Casimir bounds for a Heisenberg magnet on an infinite decorated chain of three sites per cell

Site i has spin sᵢ and spin vector Sᵢ (ħ = 1). H is the sum of h over all shifts of the site numbers by multiples of 3. Enclose the ground-state energy per cell, e₀, for
  (a) h = S₁·S₃ + S₁·S₄ + S₂·S₃ + S₂·S₅, with spin 3/2 on sites 1 and 2; 1 on site 3
  (b) h = S₁·S₃ + 2S₁·S₄ + S₂·S₃ + 2S₂·S₅, with spin 3/2 on sites 1 and 2; 1/2 on site 3
  (c) h = S₁·S₃ + S₁·S₄ + S₂·S₃ + S₂·S₅, with spin 1/2 on sites 1 and 2; 1 on site 3
  (d) h = S₁·S₃ + S₁·S₄ + S₂·S₃ + S₂·S₅, with spin 1/2 on sites 1 and 2; 3/2 on site 3

Bounds are rounded outwards (lower ones down, upper ones up). Percentages come from the rounded numbers as printed.

(a) Giving each term its own lowest eigenvalue, e₀ ≥ −25/2. Larger blocks can do better, and the addition of angular momenta solves some of them. Translates of a term count as the same term.

If the spins of two groups of sites add up to p ≥ q, the scalar product of their spin vectors is at least −q(p + 1). Allowing stars (a site with some of its neighbours), write h as the sum of the left sides in
  (1/2)S₄·(S₁ + S₆ + S₇) ≥ −(1/2)·(3/2)·5 = −15/4
  (1/2)S₅·(S₂ + S₆ + S₈) ≥ −15/4
  (1/2)S₃·(S₁ + S₂) ≥ −(1/2)·1·4 = −2
The shared terms add up: (1/2)·2 = 1 for S₁·S₄, S₂·S₅; 1/2 + 1/2 = 1 for S₁·S₃, S₂·S₃. So e₀ ≥ −19/2 = −9.5.

For an upper bound, take the state, repeated every six sites, with
  S₁ + S₂ (spin 3) and S₃ coupled to spin 2 down, with scalar product −4 and ⟨S₁ᶻ⟩ = ⟨S₂ᶻ⟩ = −4/3, ⟨S₃ᶻ⟩ = 2/3
  S₄ + S₅ (spin 3) and S₆ coupled to spin 2 up, with scalar product −4 and ⟨S₄ᶻ⟩ = ⟨S₅ᶻ⟩ = 4/3, ⟨S₆ᶻ⟩ = −2/3
In a group of sites at its largest spin p, Sᵢ acts as sᵢ/p times the group's spin, and an inner bond gives sᵢsⱼ. The moments follow from a rule: if spins p and q are coupled to total spin S with Sᶻ = S, the first has the mean z component [S(S+1) + p(p+1) − q(q+1)]/(2S + 2). A bond between separate factors of the state gives ⟨Sᵢᶻ⟩⟨Sⱼᶻ⟩. Two cells give e₀ ≤ [−2 + (−4/3)·(4/3) − 2 + (−4/3)·(4/3) − 2 + (4/3)·(−4/3) − 2 + (4/3)·(−4/3)]/2 = −68/9 ≤ −7.5555.

Hence −9.5 ≤ e₀ ≤ −7.5555, a gap of 26% of the trial energy's depth below the spectrum's mean (at 0).

(b) Term by term, e₀ ≥ −35/2.

Allowing stars, write h as the sum of the left sides in
  S₄·(S₁ + S₆ + S₇) ≥ −(3/2)·(9/2) = −27/4
  S₅·(S₂ + S₆ + S₈) ≥ −27/4
Here 1·2 = 2 for S₁·S₄, S₂·S₅. So e₀ ≥ −27/2 = −13.5.

For an upper bound, take the state, repeated every six sites, with
  S₁ᶻ = S₂ᶻ = −3/2, S₃ᶻ = 1/2, S₄ᶻ = S₅ᶻ = 3/2, S₆ᶻ = −1/2
Two cells give e₀ ≤ [(−3/2)·(1/2) + 2·(−3/2)·(3/2) + (−3/2)·(1/2) + 2·(−3/2)·(3/2) + (3/2)·(−1/2) + 2·(3/2)·(−3/2) + (3/2)·(−1/2) + 2·(3/2)·(−3/2)]/2 = −21/2 = −10.5.

Hence −13.5 ≤ e₀ ≤ −10.5, a gap of 29% of the trial energy's depth below the spectrum's mean (at 0).

(c) Term by term, e₀ ≥ −7/2.

Allowing stars, write h as the sum of the left sides in
  (1/2)S₄·(S₁ + S₆ + S₇) ≥ −(1/2)·(1/2)·3 = −3/4
  (1/2)S₅·(S₂ + S₆ + S₈) ≥ −3/4
  (1/2)S₃·(S₁ + S₂) ≥ −(1/2)·1·2 = −1
Here (1/2)·2 = 1 for S₁·S₄, S₂·S₅; 1/2 + 1/2 = 1 for S₁·S₃, S₂·S₃. So e₀ ≥ −5/2 = −2.5.

For an upper bound, take the state, repeated every three sites, with
  S₁ + S₂ (spin 1) and S₃ coupled to spin 0, with scalar product −2
This gives ⟨h⟩ = −1 − 1 = −2.

Hence −2.5 ≤ e₀ ≤ −2, a gap of 25% of the trial energy's depth below the spectrum's mean (at 0). A ring of 9 sites gives −2.156 (uncertified).

(d) Term by term, e₀ ≥ −4.

Allowing stars, write h as the sum of the left sides in
  (1/2)S₄·(S₁ + S₆ + S₇) ≥ −(1/2)·(1/2)·(7/2) = −7/8
  (1/2)S₅·(S₂ + S₆ + S₈) ≥ −7/8
  (1/2)S₃·(S₁ + S₂) ≥ −(1/2)·1·(5/2) = −5/4
Here (1/2)·2 = 1 for S₁·S₄, S₂·S₅; 1/2 + 1/2 = 1 for S₁·S₃, S₂·S₃. So e₀ ≥ −3.

For an upper bound, take the state, repeated every six sites, with
  S₃ and S₁ + S₂ (spin 1) coupled to spin 1/2 down, with scalar product −5/2 and ⟨S₁ᶻ⟩ = ⟨S₂ᶻ⟩ = 1/6, ⟨S₃ᶻ⟩ = −5/6
  S₆ and S₄ + S₅ (spin 1) coupled to spin 1/2 up, with scalar product −5/2 and ⟨S₄ᶻ⟩ = ⟨S₅ᶻ⟩ = −1/6, ⟨S₆ᶻ⟩ = 5/6
Two cells give e₀ ≤ [−5/4 + (1/6)·(−1/6) − 5/4 + (1/6)·(−1/6) − 5/4 + (−1/6)·(1/6) − 5/4 + (−1/6)·(1/6)]/2 = −23/9 ≤ −2.5555.

Hence −3 ≤ e₀ ≤ −2.5555, a gap of 17% of the trial energy's depth below the spectrum's mean (at 0). A ring of 9 sites gives −2.665.